The magnetization curve of the spin-(½, 1) XXZ bond-alternating chain with single-ion anisotropy

Each cell n ∈ ℤ has spins aₙ and bₙ of lengths ½ and 1 (ħ = 1), and

H = H₀ − h Sᶻ_total, with H₀ = Σₙ [aˣₙbˣₙ + aʸₙbʸₙ + 2 (aᶻₙbᶻₙ + bˣₙaˣₙ₊₁ + bʸₙaʸₙ₊₁) + 4 bᶻₙaᶻₙ₊₁ + (bᶻₙ)²].

Bound M, the ground state's Sᶻ per cell, for h ≥ 0.

Bounds on energies, M and h are rounded outwards (lower ones down, upper ones up). Widths come from the printed bounds.

Let e(h) be the ground-state energy per cell. At h = 5.4, the translates of

K = aˣ₁bˣ₁ + aʸ₁bʸ₁ + 2 aᶻ₁bᶻ₁ + 2 (bˣ₁aˣ₂ + bʸ₁aʸ₂) + 4 bᶻ₁aᶻ₂ + (bᶻ₁)² − 1.5 aᶻ₁ − 3.9 aᶻ₂ − 5.4 bᶻ₁

add up to H. The sectors of K begin at 12.1 for total Sᶻ = −2 (1 state), 1.795 for −1 (3), −5.29402 for 0 (4), −5.282 for 1 (3) and −4.1 for 2 (1). So e(5.4) ≥ −5.295.

Below, L ≤ e comes in the same way from clusters of up to seven spins, with the best added operator that cancels between translates. These are separate certificates, which are not printed, and L(5.4) = −5.25055 improves on the bound from K. A matrix-product state with ⟨H₀⟩ ≤ ε and magnetization m (both rounded safely) gives e ≤ U = ε − hm, rounded up. Reversing all spins shows that M ≥ 0 for h > 0. A ground state at h is a trial state at h′, so (h′ − h)M ≤ U(h) − L(h′), and the best h′ on each side gives the last column. A cluster certificate proves M = 1.5 for h > 7.346.

h | ε | m | U | L | proved M
0 | −2.55033 | 0.5 | −2.55033 | −2.55055 | within ±0.51
0.6 | −2.55033 | 0.5 | −2.85033 | −2.85055 | 0.49963 to 0.50005
1.2 | −2.55033 | 0.5 | −3.15033 | −3.15055 | 0.49981 to 0.50006
1.8 | −2.55033 | 0.5 | −3.45033 | −3.45055 | 0.49987 to 0.50007
2.4 | −2.55033 | 0.5 | −3.75033 | −3.75055 | 0.49990 to 0.50008
3 | −2.55033 | 0.5 | −4.05033 | −4.05055 | 0.49992 to 0.50010
3.6 | −2.55033 | 0.5 | −4.35033 | −4.35055 | 0.49993 to 0.50013
4.2 | −2.55033 | 0.5 | −4.65033 | −4.65055 | 0.49994 to 0.50019
4.8 | −2.55033 | 0.5 | −4.95033 | −4.95055 | 0.49995 to 0.50037
5.4 | −2.55033 | 0.5 | −5.25033 | −5.25055 | 0.49 to 0.68
6 | −0.9005 | 0.7884 | −5.6309 | −5.653 | 0.63 to 0.94
6.6 | 0.322 | 0.9825 | −6.1625 | −6.19 | 0.84 to 1.13
7.2 | 2.234 | 1.258 | −6.8236 | −6.84 | 1.05 to 1.47
7.8 | 4 | 1.5 | −7.7 | −7.7 | 1.5

The trial energy −2.55033 − 0.5h exceeds L(0) by at most 0.00022 and L(5.4) by at most 0.00022, so 0.5 − 0.00022/h ≤ M ≤ 0.5 + 0.00022/(5.4 − h) in between. For 1.35 ≤ h ≤ 4.05, this keeps M within 0.49983 to 0.50017, where 1/2 is 1/3 of saturation. The trial state at h = 0 has, averaged over n, ⟨aᶻₙ⟩ = −0.375, ⟨bᶻₙ⟩ = 0.875, ⟨aˣₙbˣₙ + aʸₙbʸₙ⟩ = −0.152, ⟨aᶻₙbᶻₙ⟩ = −0.346, ⟨bˣₙaˣₙ₊₁ + bʸₙaʸₙ₊₁⟩ = −0.438, ⟨bᶻₙaᶻₙ₊₁⟩ = −0.427 and ⟨(bᶻₙ)²⟩ = 0.881.

At h = 3, the rows 0 and 5.4 give (−2.55055 + 4.05033)/3 ≤ M ≤ (−4.05033 + 5.25055)/2.4. That interval depends on the cluster (a run of sites in the order a₁, b₁, a₂, …) as follows.

best of up to three clusters of each length, by the sum of both L | L(0) | L(5.4) | M(3) | width, as a part of saturation | time
b₁a₂b₂ | −2.582 | −5.685 | 0.48 to 0.69 | 14% | 0.1 s
b₁…a₃ | −2.581 | −5.281 | 0.489 to 0.513 | 1.6% | 0.1 s
a₁…a₃ | −2.55721 | −5.2535 | 0.4977 to 0.5014 | 0.25% | 0.2 s
a₁…b₃ | −2.5526 | −5.2526 | 0.4992 to 0.5010 | 0.12% | 0.4 s
first table (up to 7 spins) | −2.55055 | −5.25055 | 0.49992 to 0.50010 | 0.012% | 3 s

The rounded table can't prove an exactly flat plateau, but it limits how wide one can be. A state of magnetization M has ⟨H₀⟩ ≥ L + hM for every row of the first table. To be a ground state it must lie at or below every trial energy, which is possible only between the fields listed here for chosen values of M.

M | ⟨H₀⟩ ≥ | lowest h | highest h
0 | −2.55055 | 0 | (−2.55033 + 2.55055)/0.5 ≤ 0.01
1/2 | −2.55055 | 0 | (−0.9005 + 2.55055)/(0.7884 − 0.5) ≤ 5.73
1 | 0.41 | (0.41 + 0.9005)/(1 − 0.7884) ≥ 6.19 | (2.234 − 0.41)/(1.258 − 1) ≤ 7.07